61 electrons with spin and two valleys in a two-dimensional parabolic dot

N = 61 electrons with spin and two valleys have H = Σ½(pᵢ² + rᵢ²) + ΣV(rᵢⱼ) on ℝ², in oscillator units, with V = 10/r for each of 1830 pair distances r. E is the ground-state energy.

Bounds are rounded outwards (lower ones down, upper ones up), and the constants in the tangent bound in the safe direction. Gaps come from the printed numbers.

Filling shells gives 4 × 1 + 8 × 2 + 12 × 3 + 16 × 4 + 20 × 5 + 1 × 6 = 226 for V = 0, of which 225 is internal. Keeping fractions x of the internal kinetic energy and y of the trap leaves 225√(xy).

Tangent: convexity in r² gives 1/r ≥ 3/(2 × 8.5) − r²/(2 × 8.5³). Over 1830 pairs that uses 61 × 10/8.5³ ≤ 0.993284 of the trap, so E ≥ 1 + 225√0.006716 + 27450/8.5, at least 3248.85.

Pairs: give them 0.8 of the kinetic energy and 0.99 of the trap, as 1.6p²/61 + 0.99r²/122 + 10/r each. Its levels are certified to be at least 1.7880 if even and 1.7883 if odd, and the Young diagram [4¹⁵,1] allows the most even pairs, (1830 − 345)/2 = 742.5. So E ≥ 1 + 225√(0.2 × 0.01) + 742.5 × 1.7880 + 1087.5 × 1.7883 ≥ 3283.42. Giving them everything, as Hall and Post do, yields 3290.05, which is better.

Onsager: centre a countercharge 61 on the centre of mass, ρ = 0, with surface density ∝ √(11.3² − ρ²). In the plane its potential is at least 45.75π(1 − ρ²/255.38)/11.3, and its self-energy is 1116.3π/11.3. Spreading each electron on a sphere of radius 11.3/√183 costs at most √183/11.3. As field energy is positive, ΣV + 0.99611 × ½Σρᵢ² ≥ 10 × (465.526 − 73.026) up to rounding, so E ≥ 1 + 225√0.00389 + 3925.000, at least 3940.03.

From above, average the C(24, 1) determinants of least quanta at internal frequency Ω. By relative quanta q, with 1/r in units of √(πΩ/2):
q | pairs | ⟨1/r⟩ | product
0 | 51423/256 | 1 | 200.8711
1 | 107885/256 | 1/2 | 210.7129
2 | 4149/16 | 1/2 | 129.6563
3 | 24105/64 | 3/8 | 141.2402
4 | 23295/128 | 3/8 | 68.2471
5 | 27615/128 | 5/16 | 67.4194
6 | 2667/32 | 5/16 | 26.0449
7 | 4585/64 | 35/128 | 19.5892
8 | 4347/256 | 35/128 | 4.6431
9 | 525/256 | 63/256 | 0.5047
The sum is 868.9289, so the energy is 1 + 112.5(Ω + 1/Ω) + 10890.4087√Ω, and Ω = 0.08 gives E ≤ 4496.53.

Relative to the shift 4496.53 − 226, the gaps are 29% for the tangent, 28% for pairs and 13% for Onsager, so 3940.03 ≤ E ≤ 4496.53.

For other N:
N | free | tangent point | tangent bound | radius | Onsager | Ω | upper
30 | 80 | 6.75 | 980.04 | 8.95 | 1113.97 | 0.09 | 1352.83
60 | 220 | 8.45 | 3159.33 | 11.25 | 3827.80 | 0.08 | 4372.06
62 | 232 | 8.55 | 3339.25 | 11.4 | 4053.53 | 0.08 | 4622.35
122 | 640 | 10.7 | 10389.19 | 14.25 | 13181.14 | 0.07 | 14444.34